Sharing the kinetic energy among the terms of the potential −0.5/r + r⁶

In the continuum in three dimensions, H = −∇² + V(r) (ħ = 1, mass ½), with V(r) = −0.5/r + r⁶. Bound the lowest level E for ℓ = 0, ℓ = 2 and ℓ = 4 by splitting H into two one-term problems. Errors, in brackets, are relative to the kinetic energy.

Bounds are rounded outwards (lower ones down, upper ones up), and the scaled levels ε are rounded down. Errors come from the printed numbers.

Give each term a share x of T = −∇². The lowest level of a sum is at least the sum of the lowest levels, which by scaling are 0.25ε/x for −0.5/r and x^(3/4) ε for r⁶. Each ε is the level for coefficients of unit size. It depends on λ, where the centrifugal term is (λ² − ¼)/r². For −1/r, ε = −1/(1 + 2λ)². Validated node counts bound ε from below in the other cases. The best shares make ⟨T⟩ equal in the pieces' own ground states. Next, λ²/r² can have its own shares y, so that a piece's kinetic part is proportional to x(−d²/dr² − 1/(4r²)) + yλ²/r², and its own λ is λ√(y/x). The best y make the pieces agree on ⟨1/r²⟩ too. Moments are uncertified, as is a piece's slack, which is its energy in the true state minus its lowest level. Errors are measured from the middle of the true level's interval.

For ℓ = 0, λ = 0.5, and the true level has 3.5425 < E < 3.5426, ⟨T⟩ ≈ 3.37 and ⟨1/r²⟩ ≈ 4.12. With ε = −0.25 and 4.33859, equal shares give −0.125 + 2.580, or E ≥ 2.45 (32%), and ⟨T⟩ ≈ 0.250 and 3.87. Shares 0.136 and 0.864 give −0.460 + 3.888, or E ≥ 3.42 (3.6%), with ⟨T⟩ ≈ 3.38 and 3.38, and ⟨1/r²⟩ ≈ 6.76 and 3.84. With both kinds of share:
term | x | y | own λ | ε | level | ⟨1/r²⟩ | share of slack
−0.5/r | 0.057 | 0.278 | 1.1042 | −0.0971434 | −0.4261 | 4.22 | 92%
r⁶ | 0.943 | 0.722 | 0.43750 | 4.10927 | 3.9323 | 4.22 | 8%
This sums to E ≥ 3.506 (1.1%), so y removes 70% of the error. The radial function exp(−½(r/b)²) has ⟨H⟩ ≈ 1.5/b² − 0.56419/b + 13.125b⁶. At b = 0.654 that is 3.507 − 0.863 + 1.027, so E ≤ 3.68 (4.1%). The radial function exp(−½(r/b)^2.5) has ⟨H⟩ ≈ 2.11387/b² − 0.633996/b + 4.0483b⁶. At b = 0.791 that is 3.3785 − 0.8015 + 0.9916, so E ≤ 3.569 (0.78%).

For ℓ = 2, λ = 2.5, and the true level has 12.86191 < E < 12.86192, ⟨T⟩ ≈ 10.1 and ⟨1/r²⟩ ≈ 1.06. With ε = −1/36 and 13.3541, equal shares give −0.01 + 7.94, or E ≥ 7.9 (49%), and ⟨T⟩ ≈ 0.0278 and 11.9. Shares 0.0262 and 0.9738 give −0.2651 + 13.0908, or E ≥ 12.825 (0.37%), with ⟨T⟩ ≈ 10.1 and 10.1, and ⟨1/r²⟩ ≈ 1.35 and 1.05. With both kinds of share:
term | x | y | own λ | ε | level | ⟨1/r²⟩
−0.5/r | 0.0051 | 0.0348 | 6.5305 | −0.00505791 | −0.24794 | 1.06
r⁶ | 0.9949 | 0.9652 | 2.4624 | 13.1579 | 13.10754 | 1.06
This sums to E ≥ 12.8596 (0.023%), so y removes 94% of the error. The radial function r² exp(−½(r/b)^2.7) has ⟨H⟩ ≈ 6.40561/b² − 0.392262/b + 12.8216b⁶. At b = 0.797 that is 10.0843 − 0.4922 + 3.2862, so E ≤ 12.879 (0.17%).

For ℓ = 4, λ = 4.5, and the true level has 24.628108 < E < 24.628109, ⟨T⟩ ≈ 18.8 and ⟨1/r²⟩ ≈ 0.716. With ε = −0.01 and 25.0415, equal shares give −0.01 + 14.89, or E ≥ 14.8 (52%), and ⟨T⟩ ≈ 0.0100 and 22.3. Shares 0.0115 and 0.9885 give −0.2174 + 24.8252, or E ≥ 24.607 (0.11%), with ⟨T⟩ ≈ 18.9 and 18.8, and ⟨1/r²⟩ ≈ 0.840 and 0.715. With both kinds of share:
term | x | y | own λ | ε | level | ⟨1/r²⟩
−0.5/r | 0.0019 | 0.0137 | 12.084 | −0.00157882 | −0.207739 | 0.719
r⁶ | 0.9981 | 0.9863 | 4.4733 | 24.8705 | 24.835051 | 0.716
This sums to E ≥ 24.62731 (0.0042%), so y removes 96% of the error. The radial function r⁴ exp(−½(r/b)^2.8) has ⟨H⟩ ≈ 11.8933/b² − 0.327815/b + 24.7061b⁶. At b = 0.794 that is 18.8652 − 0.4129 + 6.1905, so E ≤ 24.643 (0.079%).